BeB⁸⁺ at a bond length of 0.3: a lower bound from the local energy, built term by term

An electron moves around two fixed nuclei on the z axis: A, of charge 5, at z = −0.15, and B, of charge 4, at z = 0.15. The boron nucleus is A, not B. The electron's distances are a from A and b from B. E is the ground-state energy. In atomic units, without the constant Coulomb energy between A and B,
  H = −∇²/2 + V, with V = −5/a − 4/b.
A large variational calculation gives E ≈ −26.5872 (computed), and the continuum starts at 0. The task is to prove a lower bound without a basis set.

Use the prolate spheroidal coordinates λ = 10(a + b)/3 and μ = 10(a − b)/3, and let p = λ² − μ², so that λ ≥ 1, −1 ≤ μ ≤ 1 and V = 20μ/(3p) − 60λ/p. The lowest state is unique and has no nodes, so it is a function of λ and μ. With Δ = ∇²,
  |∇λ|² = 400(λ² − 1)/(9p), |∇μ|² = 400(1 − μ²)/(9p), ∇λ·∇μ = 0, Δλ = 800λ/(9p), Δμ = −800μ/(9p).

The local energy of φ = exp(−S) is
  W = Hφ/φ = V + ΔS/2 − |∇S|²/2.
For any state ψ of this form, integration by parts gives ⟨ψ|H − W|ψ⟩ = ∫|∇ψ − ψ∇φ/φ|²/2 ≥ 0, so E ≥ inf W (Barta's inequality). Here S must be finite inside the region. It may have cusps, but no kink across a surface, which would add a delta function to W. W is concave in the coefficients of S, so optimizing them is a convex problem with one constraint for each configuration, and only a few constraints are active. Adding a multiple of f to S changes W at the rate Δf/2 − ∇S·∇f. It can raise the best bound by at most its coefficient times the sum of these rates, weighted by the active constraints' Lagrange multipliers. Limits are for ε → 0⁺. Where W diverges, the constraint is that its leading coefficient is not negative, and the rates are those of that coefficient. The rates use the printed coefficients. Multipliers and optimized values are only computed. The multipliers add up to 1, apart from those where W diverges, and negligible ones are left out. “Proved” means that W ≥ the bound, with its denominators cleared, was verified rigorously for all configurations by Bernstein subdivision. Proved bounds are rounded down, and the gaps and their percentages come from the bounds and E as printed.

Start with S = αλ + βμ, for which
  W = −200α²(λ² − 1)/(9p) − 200β²(1 − μ²)/(9p) + 20(20α − 27)λ/(9p) + 20(3 − 20β)μ/(9p).
With β = 0.15 and α = 1.35, E ≥ −40.5 is proved, which leaves a gap of 14 to the computed E.
At the optimum, the active constraints are:
  (1) λ = 3, μ = 1 (on the axis, 0.30 from B): W = −200α²/9 + 50α/3 − 50β/9 − 65/3, multiplier 1
  (2) λ = 1, μ = ε − 1 (at A): εW → 200α/9 + 200β/9 − 100/3, multiplier 1.1
  (3) λ = 1 + ε, μ = 1 (at B): εW → 200α/9 − 200β/9 − 80/3, multiplier 0.85
Constraint (1) lies on μ = 1, where
  W = −200α²/9 + 20(3 − 20β)/(9(λ² − 1)) + 20(20α − 27)λ/(9(λ² − 1)).

Each new term comes from a scan of simple ones, with constants sized from the variational wave function. Every candidate in turn is added, with all the coefficients roughly optimized, and one is picked by how much of the gap it closes, with a penalty for a long Δf. The other candidates shown are sampled afterwards, favouring those that gain, but leaving out any that beat it or nearly tie. Pairs of the candidates shown are tried too, though some may be skipped. A pair is kept only if it looks clearly better than those tried that include the term picked and have no tiny coefficient. The search also tries dropping a term that it added earlier, or changing any constant in it. These tries are reported only when they are adopted.

Round 1. About 30 candidates are tried for a term γf, including these:
  f = μ², Δf = 800(1 − 3μ²)/(9p).
  f = ln(3 − μ²), Δf = (800(3μ² − 1)/(3 − μ²) + 1600(μ⁴ − μ²)/(3 − μ²)²)/(9p).
  f = 1/(4 − μ), Δf = (800(1 − μ²)/(4 − μ)³ − 800μ/(4 − μ)²)/(9p).
  f = ln(2 + λ), Δf = (800λ/(2 + λ) − 400(λ² − 1)/(2 + λ)²)/(9p).
  f = μ⁶, Δf = 800(5μ⁴ − 7μ⁶)/(3p).
  f = 1/λ, Δf = −800/(9λ³p).
With all the coefficients optimized again:
  f | rates at (1), (2), (3) | weighted sum | best γ | bound
  μ² | −11, −44, −44 | −97 | −0.21 | −27.5
  ln(3 − μ²) | 5.6, 22, 22 | 49 | 0.53 | −28.2
  1/(4 − μ) | −0.62, 0.89, −2.5 | −1.8 | −14 | −28.3
  ln(2 + λ) | −9.6, 7.4, 7.4 | 4.8 | no gain (meaning under about 1% of what is left to gain)
  μ⁶ | −33, −130, −130 | −290 | −0.065 | −32.8
  1/λ | 6.5, −22, −22 | −36 | no gain
Keep μ², so that S = αλ + βμ + γμ².
With γ = −0.205, β = 0.186 and α = 1.01, E ≥ −27.53 is proved, which leaves a gap of 0.94.
At the optimum, the active constraints are:
  (1) λ = 1.61, μ = −0.53 (0.16 from A): multiplier 0.86
  (2) λ = 1.6, μ = 0.986 (0.092 from B): multiplier 0.14

Round 2. About 25 candidates are tried for a term δf, including these:
  f = ln(λ), Δf = 400(1/λ² + 1)/(9p).
  f = ln(0.5 + λ), Δf = (800λ/(0.5 + λ) − 400(λ² − 1)/(0.5 + λ)²)/(9p).
  f = ln(2 − μ), Δf = (800μ/(2 − μ) − 400(1 − μ²)/(2 − μ)²)/(9p).
  f = μ⁶.
  f = ln(0.3 + μ²), Δf = (800(1 − 3μ²)/(0.3 + μ²) + 1600(μ⁴ − μ²)/(0.3 + μ²)²)/(9p).
  f = λ/(2 + λ), Δf = (800λ/(2 + λ) + 800(1 − 2λ²)/(2 + λ)² + 800(λ³ − λ)/(2 + λ)³)/(9p).
  f = μ⁴/λ², Δf = 800(2μ²/λ² − μ⁴/λ⁴ − 3μ⁴/λ²)/(3p).
With all the coefficients optimized again:
  f | rates at (1), (2) | weighted sum | best δ | bound
  ln(λ) | −5.9, −8.1 | −6.2 | −0.080 | −27.05
  ln(0.5 + λ) | −3.4, −4.6 | −3.6 | −0.15 | −26.99
  ln(2 − μ) | −2.9, 27 | 1.3 | 0.23 | −27.41
  μ⁶ | 15, −140 | −6.7 | no gain
  ln(0.3 + μ²) | −7.6, −43 | −13 | −0.0092 | −27.42
  λ/(2 + λ) | −1.3, −1.8 | −1.4 | −0.41 | −26.96
  μ⁴/λ² | 9.0, −21 | 4.8 | 0.0081 | −27.49
Keep λ/(2 + λ), so that S = αλ + βμ + γμ² + δλ/(2 + λ).
With δ = −0.41, γ = −0.2, β = 0.184 and α = 1.0752, E ≥ −26.97 is proved, which leaves a gap of 0.38.
At the optimum, the active constraints are:
  (1) λ = 1.97, μ = −0.53 (0.22 from A): multiplier 0.6891
  (2) λ = 2, μ = 0.99 (0.15 from B): multiplier 0.16
  (3) λ = 1.01, μ = −0.53 (0.072 from A): multiplier 0.15
  (4) λ = 1, μ = 0.99 (between A and B, 0.0015 from B): multiplier 0.0009
Constraint (4) lies on λ = 1, where
  W = 400γ/9 + 20(180α + 40δ − 243)/(81(1 − μ²)) + 20(3 − 20β)μ/(9(1 − μ²)) − 800γμ²/(9(1 − μ²)) − 200(β + 2γμ)²/9.

Round 3. About 20 candidates are tried for a term ηf, including these:
  f = ln(0.3 + μ²).
  f = λ/(0.5 + λ), Δf = 1600(2 + λ)/(9(1 + 2λ)³(λ² − μ²)).
  f = ln(0.5 + λ + μ), Δf = (800(λ − μ)/(0.5 + λ + μ) + 400(μ² − λ²)/(0.5 + λ + μ)²)/(9p).
  f = μ⁵, Δf = 4000(2μ³ − 3μ⁵)/(9p).
  f = μ³, Δf = 800(μ − 2μ³)/(3p).
  f = ln(1 + μ²), Δf = (800(1 − 3μ²)/(1 + μ²) + 1600(μ⁴ − μ²)/(1 + μ²)²)/(9p).
  f = μ⁶.
With all the coefficients optimized again:
  f | rates at (1), (2), (3), (4) | weighted sum | best η | bound
  ln(0.3 + μ²) | −5.0, −23, −24, −3400 | −14 | −0.0090 | −26.85
  λ/(0.5 + λ) | −2.2, −2.7, 13, 500 | 0.45 | 0.022 | −26.95
  ln(0.5 + λ + μ) | −10.6, −10.5, 52.7, 9.17 | −1.1 | no gain
  μ⁵ | −12, −67, −59, −10000 | −37 | −0.0087 | −26.80
  μ³ | −12, −42, −56, −6300 | −29 | −0.015 | −26.74
  ln(1 + μ²) | 1.4, −15, 6.7, −2200 | −2.4 | −0.054 | −26.86
  μ⁶ | 9.7, −79, 47, −12000 | −9.7 | no gain
Keep μ³, so that S = αλ + βμ + γμ² + δλ/(2 + λ) + ημ³.
With η = −0.015, δ = −0.42, γ = −0.2, β = 0.18 and α = 1.07, E ≥ −26.743 is proved, which leaves a gap of 0.16.
At the optimum, the active constraints are:
  (1) λ = 1.97, μ = −0.67 (0.20 from A): multiplier 0.85
  (2) λ = 1, μ = 0.58 (between A and B, 0.063 from B): multiplier 0.14
  (3) λ = 1, μ = −0.67 (between A and B, 0.050 from A): multiplier 0.01

Round 4. About 17 candidates are tried for a term ζf, including these:
  f = μ⁴/λ².
  f = μ⁶.
  f = λ/(0.5 + λ).
  f = ln(1 + μ²).
  f = 1/λ.
  f = ln(1.3 − μ), Δf = (800μ/(1.3 − μ) − 400(1 − μ²)/(1.3 − μ)²)/(9p).
  f = μ⁵.
With all the coefficients optimized again:
  f | rates at (1), (2), (3) | weighted sum | best ζ | bound
  μ⁴/λ² | 5.4, 47, 45 | 12 | 0.0037 | −26.704
  μ⁶ | 17, 61, 110 | 24 | 0.0038 | −26.669
  λ/(0.5 + λ) | −2.3, 15, 18 | 0.33 | 0.023 | −26.732
  ln(1 + μ²) | −3.3, −15, −21 | −5.1 | −0.025 | −26.626
  1/λ | 8.1, −67, −81 | −3.3 | −0.0022 | −26.733
  ln(1.3 − μ) | −3.8, 6.9, −24 | −2.5 | −0.031 | −26.673
  μ⁵ | −16, 66, −98 | −5.3 | −0.0032 | −26.722
Keep ln(1 + μ²), so that S = αλ + βμ + γμ² + δλ/(2 + λ) + ημ³ + ζ ln(1 + μ²).
With ζ = −0.025, η = −0.012, δ = −0.422, γ = −0.17995, β = 0.1823 and α = 1.0666, E ≥ −26.628 is proved, which leaves a gap of 0.041.

In all, S = 1.0666λ + 0.1823μ − 0.17995μ² − 0.422λ/(2 + λ) − 0.012μ³ − 0.025 ln(1 + μ²)
gives E ≥ −26.628. The gap is 0.29% of the first one, and 0.15% of the binding energy. Optimized, all the terms give −26.626, and leaving out one that was added earlier would give:
  without μ²: −28.55
  without λ/(2 + λ): −27.20
  without μ³: −26.86